Weighted clusters for the spin-1/2 XXZ model on the columnar dimer square lattice, J = (1, −0.6, 0.2), Δ = 0.5

Spins 1/2 sit on the infinite columnar dimer square lattice. Its 2D cell has two sites (A1, A2), and A2(−1,0) is A2 shifted by (−1,0) cells. Each cell's four bonds form three symmetry classes:
class 1, J₁ = 1: A1–A2 (making dimers)
class 2, J₂ = −0.6: A1–A2(−1,0) (making dimers)
class 3, J₃ = 0.2: A1–A1(0,1), A2–A2(0,1) (making chains)
H = Σ J (SˣᵢSˣⱼ + SʸᵢSʸⱼ + Δ SᶻᵢSᶻⱼ) counts each bond once, with Δ = 0.5 and ħ = 1. Bound the ground-state energy per site, e.

Bounds are rounded outwards (lower ones down, upper ones up), and a tiny safety margin can shift even round values. Gaps and percentages come from the printed numbers.

Let t₁, t₂, t₃ be the means of ⟨SˣSˣ + SʸSʸ⟩ over each class and z₁, z₂, z₃ those of ⟨SᶻSᶻ⟩ over each class. Then e = 0.5 t₁ − 0.3 t₂ + 0.2 t₃ + 0.25 z₁ − 0.15 z₂ + 0.1 z₃. One bond splits by its total Sᶻ, with levels −0.625, 0.375, 0.125 in class 1; −0.225, 0.375, −0.075 in class 2; −0.125, 0.075, 0.025 in class 3. Term by term, e ≥ −(1/2) × 0.625 − (1/2) × 0.225 − 0.125 = −0.5500.

Any state bounds e from above. These repeat a unit along the given cell vectors, perhaps with commuting or disjoint gates on top, so that interval arithmetic can evaluate them on the infinite lattice.
optimized unit | repeated by | e ≤
four unentangled spins | (1,1) (0,2) | −0.25 + 10⁻⁶
four spins with 8 commuting gates exp(−iθSᶻSᶻ), one a bond, in local axes | (1,1) (0,2) | −0.3223
one 16-site cluster | (2,−2) (1,3) | −0.3286
one 16-site cluster joined by four 4-site gates | (2,0) (0,4) | −0.3307

For Anderson's cluster bound, spread one cell's total couplings, 1 for t₁, −0.6 for t₂, 0.4 for t₃, 0.5 for z₁, −0.3 for z₂ and 0.2 for z₃, over the matching terms in a cluster, to make an operator W. Averaged over its symmetry copies, ⟨W⟩ = 2e in the ground state, so e ≥ λ/2 for its lowest eigenvalue λ. The weights can be tuned, and other terms added with weights that cancel over equivalent places, since neither changes that average. These are five of 38 clusters tried with tuned weights, each the best trade-off of bound and simplicity in its size range, except IV, picked as a weaker contrast:
I, A1 with its four neighbours and two further sites: A1, A2(−1,0), A2, A1(−1,0), A1(1,0), A1(0,1), A1(0,−1)
II, A1 with its four neighbours and four further sites: A1, A2(−1,0), A2, A1(−1,0), A1(1,0), A1(0,1), A1(0,−1), A2(0,1), A2(0,−1)
III, a class-1 bond with its six neighbours and four further sites: A1, A2, A1(1,0), A2(−1,0), A1(−1,0), A2(1,0), A1(2,0), A2(−2,0), A1(0,1), A1(0,−1), A2(0,1), A2(0,−1)
IV, a square with its eight neighbours: A1, A1(0,1), A2(−1,1), A2(−1,0), A1(0,−1), A1(0,2), A2(−1,−1), A2(−1,2), A2, A1(−1,0), A2(0,1), A1(−1,1)
V, a class-1 bond with its six neighbours and six further sites: A1, A2, A1(1,0), A2(−1,0), A1(−1,0), A2(1,0), A1(0,1), A1(0,−1), A2(0,1), A2(0,−1), A1(1,1), A1(1,−1), A2(−1,1), A2(−1,−1)

The table has certified lower bounds on e, with the number of free weights in brackets. The gap is from a row's best bound to the best trial state's energy, relative to that energy's magnitude, 0.3307.
cluster | sites | bonds by class | equal weights | tuned weights | added pair terms | added four-site terms | gap | seconds
I | 7 | 2+2+2 | −0.3750 | −0.3568 (4) | −0.3541 (10) | −0.3541 (14) | 7.1% | 0.3
II | 9 | 4+2+4 | −0.3654 | −0.3481 (8) | −0.3471 (22) | not run | 5.0% | 0.4
III | 12 | 5+4+4 | −0.3602 | −0.3457 (6) | −0.3451 (16) | not run | 4.4% | 1
IV | 12 | 4+4+8 | −0.3845 | −0.3499 (6) | −0.3498 (12) | not run | 5.8% | 2
V | 14 | 5+6+8 | −0.3561 | −0.3446 (8) | −0.3431 (24) | not run | 3.7% | 7
On V, tuned weights close 45% of the gap from −0.3561 and added pair terms 5.9%. The 9 sites of II beat the 12 of IV by 0.0027.

Number the sites of III from 1 to 12. Each row's terms share its weight evenly.
for | terms | equal weight | mean in a ground state of that W | tuned weight
t₁ | 1–2 | 0.2 | −0.395 | 0.89
t₁ | 3–6, 4–5 | 0.4 | −0.439 | 0.1
t₁ | 9–11, 10–12 | 0.4 | −0.458 | 0.01
t₂ | 1–4, 2–3 | −0.3 | 0.143 | −0.54
t₂ | 5–8, 6–7 | −0.3 | 0.216 | −0.06
t₃ | 1–9, 1–10, 2–11, 2–12 | 0.4 | −0.181 | 0.4
z₁ | 1–2 | 0.1 | −0.161 | 0.13
z₁ | 3–6, 4–5 | 0.2 | −0.190 | 0.22
z₁ | 9–11, 10–12 | 0.2 | −0.215 | 0.15
z₂ | 1–4, 2–3 | −0.15 | −0.003 | −0.27
z₂ | 5–8, 6–7 | −0.15 | −0.028 | −0.03
z₃ | 1–9, 1–10, 2–11, 2–12 | 0.2 | −0.051 | 0.2
Equal weights let t₁ be −0.458 on 9–11 but −0.395 on the equivalent 1–2. Tuning gives these two terms the weights 0.0050 and 0.89, and both means become −0.443 in a mixture of the tuned W's lowest states. For total Sᶻ = 0, 1, 2, 3, 4, W's lowest levels are −0.6913, −0.6900, −0.6618, −0.6129, −0.5404, and no other sector goes below the least of them. With these rounded weights, interval Cholesky factorization proves W ≥ −0.6913, so e ≥ −0.3457.

That optimum still tells apart operators that the lattice makes equivalent. Added terms equalize the set below, the best of up to four tried, using one of the ten further free weights.
added terms | mean beforehand | weight
SˣSˣ + SʸSʸ on 1–8, 2–7 | −0.086 | 0.05
SˣSˣ + SʸSʸ on 3–4 | −0.130 | −0.05
The twelve earlier weights are now 0.94, 0.04, 0.02, −0.59, −0.01, 0.4, 0.17, 0.16, 0.17, −0.29, −0.01, 0.2. With this rounding, W ≥ −0.6903, so e ≥ −0.3452, a gain of 0.0005. The table's −0.3451 comes from a separate certificate, with all 16 free weights tuned to seven decimals.

The best lower bound is the table's entry for V with added pair terms, whose certificate isn't printed. So −0.3431 ≤ e ≤ −0.3307, which is 0.0807 to 0.0931 below the unentangled state's −0.25. Quantum Monte Carlo on 960 sites at temperature 1/40 gives an uncertified −0.3367 ± 0.0001, 52% of the way from the lower bound to the upper.
uncertified mean | optimum of cluster V | best trial state | difference × coefficient in e
t₁ | −0.4467 | −0.4500 | −0.0017
t₂ | 0.1401 | 0.1124 | 0.0083
t₃ | −0.1302 | −0.0998 | 0.0061
z₁ | −0.1996 | −0.2031 | −0.0009
z₂ | −0.0014 | −0.0019 | 0.0001
z₃ | −0.0194 | −0.0157 | 0.0004
The last column adds up to 0.0123, which differs from cluster V's gap of 0.0124 owing to rounding.

Retuning cluster III, without added terms, at other values of Δ gives these bounds, beside some of its uncertified means:
Δ | e ≥ | z₁ | z₂ | z₃
−0.1 | −0.3001 | −0.12 | −0.06 | −0.02
0.1 | −0.3113 | −0.15 | −0.04 | −0.02
0.3 | −0.3268 | −0.18 | −0.02 | −0.02
0.7 | −0.3676 | −0.21 | 0.01 | −0.03
0.9 | −0.3921 | −0.22 | 0.03 | −0.04
1.3 | −0.4487 | −0.24 | 0.07 | −0.08
Used as a trial state at another Δ, the original ground state has energy e + (0.5 z₁ − 0.3 z₂ + 0.2 z₃)(Δ − 0.5), which can't be below that row's bound. Since e ≤ −0.3307, Δ = 1.3 gives 0.5 z₁ − 0.3 z₂ + 0.2 z₃ ≥ (−0.4487 + 0.3307)/0.8 ≥ −0.148 and Δ = −0.1 gives 0.5 z₁ − 0.3 z₂ + 0.2 z₃ ≤ (−0.3001 + 0.3307)/(−0.6) ≤ −0.051.